The one-dimensional exponential model of Li₂²⁺

Four electrons on a continuous line repel by w(r) = exp(−r/3), in atomic units. Fixed nuclei of charges 3 and 3 at x = −1.5 and 1.5 attract each with v(x) = −3 exp(−|x + 1.5|/3) − 3 exp(−|x − 1.5|/3). E is the lowest singlet. Nuclear repulsion is not included.

Bounds, including those on v, orbital energies and Onsager's cost, are rounded outwards (lower ones down, upper ones up). Gaps and the percentage recovered come from the printed numbers.

Cutting the line at ±8 with Neumann conditions can only lower E, and v ≥ −0.471 outside. With one, two, three or four electrons out there, their repulsion dropped and the rest bounded as below, the energy is at least −8.836 − 0.471 = −9.307, −6.627 − 2 × 0.471 = −7.569, −3.629 − 3 × 0.471 = −5.042 or −4 × 0.471 = −1.884. So a lower bound for |x| < 8 holds on the whole line, up to −9.307.

At the nuclei, v(1.5) = −3 exp(−1) − 3 = −4.104. Inside the cuts, orbitals 1 to 5 have energies of at least −3.629, −3.266, −2.571, −2.011, −1.582. Dropping w gives E ≥ −2 × 3.629 − 2 × 3.266 = −13.790.

Onsager: w is positive definite, so the four electrons with countercharges 1.7 and 1.7 at −1.5 and 1.5 have energy ≥ 0, self-terms included. In place of their repulsion, v becomes −1.3 exp(−|x + 1.5|/3) − 1.3 exp(−|x − 1.5|/3), at a cost of ½(4 + 1.7² + 1.7²)w(0) + 2.89w(3) ≤ 5.954. The new levels inside the cuts give E ≥ −2 × 1.520 − 2 × 1.221 − 5.954 = −11.436, recovering 72% of w's effect (about 3.28).

A preliminary trial state gives E ≤ −10.5. Bazley's inequality w ≥ P[P(w + c)⁻¹P]⁻¹P − c holds for any projection P and shift c > 0. If P keeps the orbital products with energy under the cutoff −10.5 + 6c, all others stay at or above −10.5, and a finite matrix gives the bound. Projected singly, the pairs in the orbitals (1,1,2,2), even or odd under exchange, would trade means for harmonic means:
pair | number | ⟨w⟩ | 1/⟨1/(w + 0.02)⟩ − 0.02
(1,1) even | 1 | 0.677 | 0.614
(1,2) odd | 3 | 0.612 − 0.140 ≈ 0.472 | 0.431
(1,2) even | 1 | 0.612 + 0.140 ≈ 0.752 | 0.711
(2,2) even | 1 | 0.593 | 0.486
First order is about −13.790 + 0.677 + 3 × 0.472 + 0.752 + 0.593 ≈ −10.352. The cutoff −10.38 keeps 44 singlets and gives −10.519. The best trial state's main configurations in the first eight orbitals have these uncertified weights.
orbitals | energy | in that matrix's lowest state | in the best trial state
(1,1,2,2) | −2 × 3.629 − 2 × 3.266 = −13.790 | 0.8632 | 0.8620
(1,2,2,3) | −3.629 − 2 × 3.266 − 2.571 = −12.732 | 0.0797 | 0.0785
(1,1,2,4) | −2 × 3.629 − 3.266 − 2.011 = −12.535 | 0.0508 | 0.0521
(1,1,3,3) | −2 × 3.629 − 2 × 2.571 = −12.400 | 0.0028 | 0.0031
(1,2,2,5) | −3.629 − 2 × 3.266 − 1.582 = −11.743 | 0.0016 | 0.0018
(1,2,3,4) | −3.629 − 3.266 − 2.571 − 2.011 = −11.477 | 0.0010 | 0.0010
all others | – | 0.0009 | 0.0015

Rayleigh–Ritz with walls at ±8 gives upper bounds, and gaps are relative to w's effect, 3.28.
c | cutoff | Neumann states | lower | upper | gap | time
0.02 | −10.38 | 44 | −10.519 | −10.508 | 0.34% | 40 ms
0.2 | −9.3 | 110 | −10.5139 | −10.5091 | 0.15% | 60 ms
0.5 | −7.5 | 368 | −10.5115 | −10.5095 | 0.061% | 0.13 s
1 | −4.5 | 1551 | −10.51036 | −10.50967 | 0.021% | 1.3 s
So −10.51036 ≤ E ≤ −10.50967. The trial state has ⟨Σw⟩ ≈ 3.12 and largest natural occupations 1.996, 1.990, 0.010, 0.003, with 2.00 and 2.00 electrons nearest to x = −1.5 and 1.5.

Moving the two nuclei gives:
distance | nuclear repulsion | that plus E
2 | 9w(2) = 4.6208 | [−6.7784, −6.7769]
2.5 | 9w(2.5) = 3.9114 | [−7.0412, −7.0399]
3 | 9w(3) = 3.310915 | [−7.19945, −7.19875]
3.5 | 9w(3.5) = 2.8026 | [−7.2954, −7.2935]
4.5 | 9w(4.5) = 2.0082 | [−7.3925, −7.3906]
The total falls at each step outwards.